Critical couplings of the well e^(−r) + 4r e^(−3r), from Birman–Schwinger traces

In the continuum in three dimensions, H = −∇² − g v(r) (ħ = 1, mass ½), with v(r) = e^(−r) + 4r e^(−3r). Bound states with ℓ = 0 appear at couplings g₁ < g₂ < …. Bound the first two from the sums Tₙ = Σⱼ gⱼ⁻ⁿ, then repeat for v multiplied by e^(−r) and for v multiplied by r.

Bounds are rounded outwards (lower ones down, upper ones up). Percentages come from the printed numbers.

At zero energy the reduced radial function obeys f″ = −g v f. Starting from f(∞) = 1, it is regular when the Jost function D(g) = f(0) vanishes. In f = Σ(−g)ⁿfₙ, with f₀ = 1, each fₙ₊₁ is v fₙ integrated twice from infinity. With D = Σ(−g)ⁿdₙ:

v f₀ = e^(−r) + 4r e^(−3r)
f₁ = e^(−r) + (8/27 + 4r/9)e^(−3r)
d₁ = 1 + 8/27 = 35/27 ≈ 1.296296
v f₁ = e^(−2r) + (8/27 + 40r/9)e^(−4r) + (32r/27 + 16r²/9)e^(−6r)
f₂ = e^(−2r)/4 + (17/108 + 5r/18)e^(−4r) + (14/729 + 16r/243 + 4r²/81)e^(−6r)
d₂ = 1/4 + 17/108 + 14/729 = 311/729 ≈ 0.4266118
v f₂ = e^(−3r)/4 + (17/108 + 23r/18)e^(−5r) + (14/729 + 169r/243 + 94r²/81)e^(−7r) + (56r/729 + 64r²/243 + 16r³/81)e^(−9r)
f₃ = e^(−3r)/36 + (361/13500 + 23r/450)e^(−5r) + (12860/1750329 + 2311r/83349 + 94r²/3969)e^(−7r) + (848/1594323 + 520r/177147 + 32r²/6561 + 16r³/6561)e^(−9r)
d₃ = 1/36 + 361/13500 + 12860/1750329 + 848/1594323 ≈ 0.06239760
d₄ ≈ 0.005126964, d₅ ≈ 0.0002692892

Decimals are shown rounded, and later steps use unrounded values. D is the determinant Π(1 − g/gⱼ) of a positive kernel, so T₁ = d₁, T₂ = d₁T₁ − 2d₂, and so on by Newton's identities:

T₂ = 1225/729 − 622/729 = 67/81 ≈ 0.8271605
T₃ = 2345/2187 − 10885/19683 + 29857011916/159498730125 ≈ 0.7064226
T₄ ≈ 0.9157330 − 0.3528764 + 0.08088577 − 0.02050785 ≈ 0.6232345
T₅ ≈ 0.5528415

Positivity means Tₙ^(−1/n) < g₁ < Tₙ₋₁/Tₙ. By Bonferroni's inequalities, the first zero of D cut off at order n is a lower bound for odd n and an upper one for even n. A validated node count gives 1.1259162 < g₁ < 1.1259163, and brackets give each printed bound's relative error, from the middle of that interval.

n | Tₙ^(−1/n) | Tₙ₋₁/Tₙ | zero at order n
1 | 0.77 (32%) | none | 0.77 (32%)
2 | 1.099 (2.4%) | 1.57 (39%) | none
3 | 1.1228 (0.28%) | 1.171 (4.0%) | 1.112 (1.2%)
4 | 1.12547 (0.040%) | 1.1335 (0.67%) | 1.12678 (0.077%)
5 | 1.125848 (0.0061%) | 1.1274 (0.13%) | 1.125880 (0.0032%)

Four traces also define a 2×2 Ritz problem, (T₁ − gT₂)(T₃ − gT₄) = (T₂ − gT₃)², or g² − 13.56454g + 14.04790 = 0. Its roots G₁ ≈ 1.12972 and G₂ ≈ 12.435 give g₁ ≤ 1.1298, 2.0 times closer than T₃/T₄, and g₂ ≤ 12.44. Taking G₂⁻⁴ ≈ 0.0000418 out of T₄ raises that trace's bound from 1.125478 to g₁ ≥ 1.125497, which removes 4.3% of its error. Taking G₁⁻² ≈ 0.78353 out of T₂ gives g₂ ≥ 4.78, which is 16% below the node count's g₂ ≈ 5.7089.

For v multiplied by e^(−r):
v f₀ = e^(−2r) + 4r e^(−4r)
f₁ = e^(−2r)/4 + (1/8 + r/4)e^(−4r)
d₁ = 1/4 + 1/8 = 3/8 = 0.375
v f₁ = e^(−4r)/4 + (1/8 + 5r/4)e^(−6r) + (r/2 + r²)e^(−8r)
f₂ = e^(−4r)/64 + (13/864 + 5r/144)e^(−6r) + (7/2048 + r/64 + r²/64)e^(−8r)
d₂ = 1/64 + 13/864 + 7/2048 = 1885/55296 ≈ 0.03408927
d₃ = 1134131/829440000, d₄ ≈ 0.00003076379
T₂ = 9/64 − 1885/27648 = 2003/27648 ≈ 0.07244647
T₃ = 2003/73728 − 1885/147456 + 1134131/276480000 = 2555503/138240000 ≈ 0.01848599
T₄ ≈ 0.006932246 − 0.002469647 + 0.0005127545 − 0.0001230552 ≈ 0.004852298
Then g² − 49.01653g + 171.8099 = 0, so 3.78894 ≤ g₁ ≤ 3.7997 and, from T₂, 17.7 ≤ g₂ ≤ 45.3.

For v multiplied by r:
v f₀ = r e^(−r) + 4r²e^(−3r)
f₁ = (2 + r)e^(−r) + (8/27 + 16r/27 + 4r²/9)e^(−3r)
d₁ = 2 + 8/27 = 62/27 ≈ 2.296296
v f₁ = (2r + r²)e^(−2r) + (8r/27 + 232r²/27 + 40r³/9)e^(−4r) + (32r²/27 + 64r³/27 + 16r⁴/9)e^(−6r)
f₂ = (7/8 + r + r²/4)e^(−2r) + (17/54 + 125r/144 + 103r²/108 + 5r³/18)e^(−4r) + (38/2187 + 56r/729 + 4r²/27 + 32r³/243 + 4r⁴/81)e^(−6r)
d₂ = 7/8 + 17/54 + 38/2187 = 21121/17496 ≈ 1.207190
d₃ ≈ 0.2724829, d₄ ≈ 0.03397233
T₂ = 3844/729 − 21121/8748 = 25007/8748 ≈ 2.858596
T₃ ≈ 6.5641840 − 2.7720664 + 0.8174488 ≈ 4.609566
T₄ ≈ 10.58493 − 3.450869 + 0.6257016 − 0.1358893 ≈ 7.623873
Then g² − 7.937671g + 4.424342 = 0, so 0.60181 ≤ g₁ ≤ 0.6033 and, from T₂, 3.00 ≤ g₂ ≤ 7.34.

In these two cases node counts give g₁ ≈ 3.78993 and 0.60194, and g₂ ≈ 21.036 and 3.5209, so g₂/g₁ goes from 5.07 to 5.55 and 5.85. Bargmann's 1/T₁ now falls short of g₁ by 30% and 28%, and T₂^(−1/2) by 2.0% and 1.7%.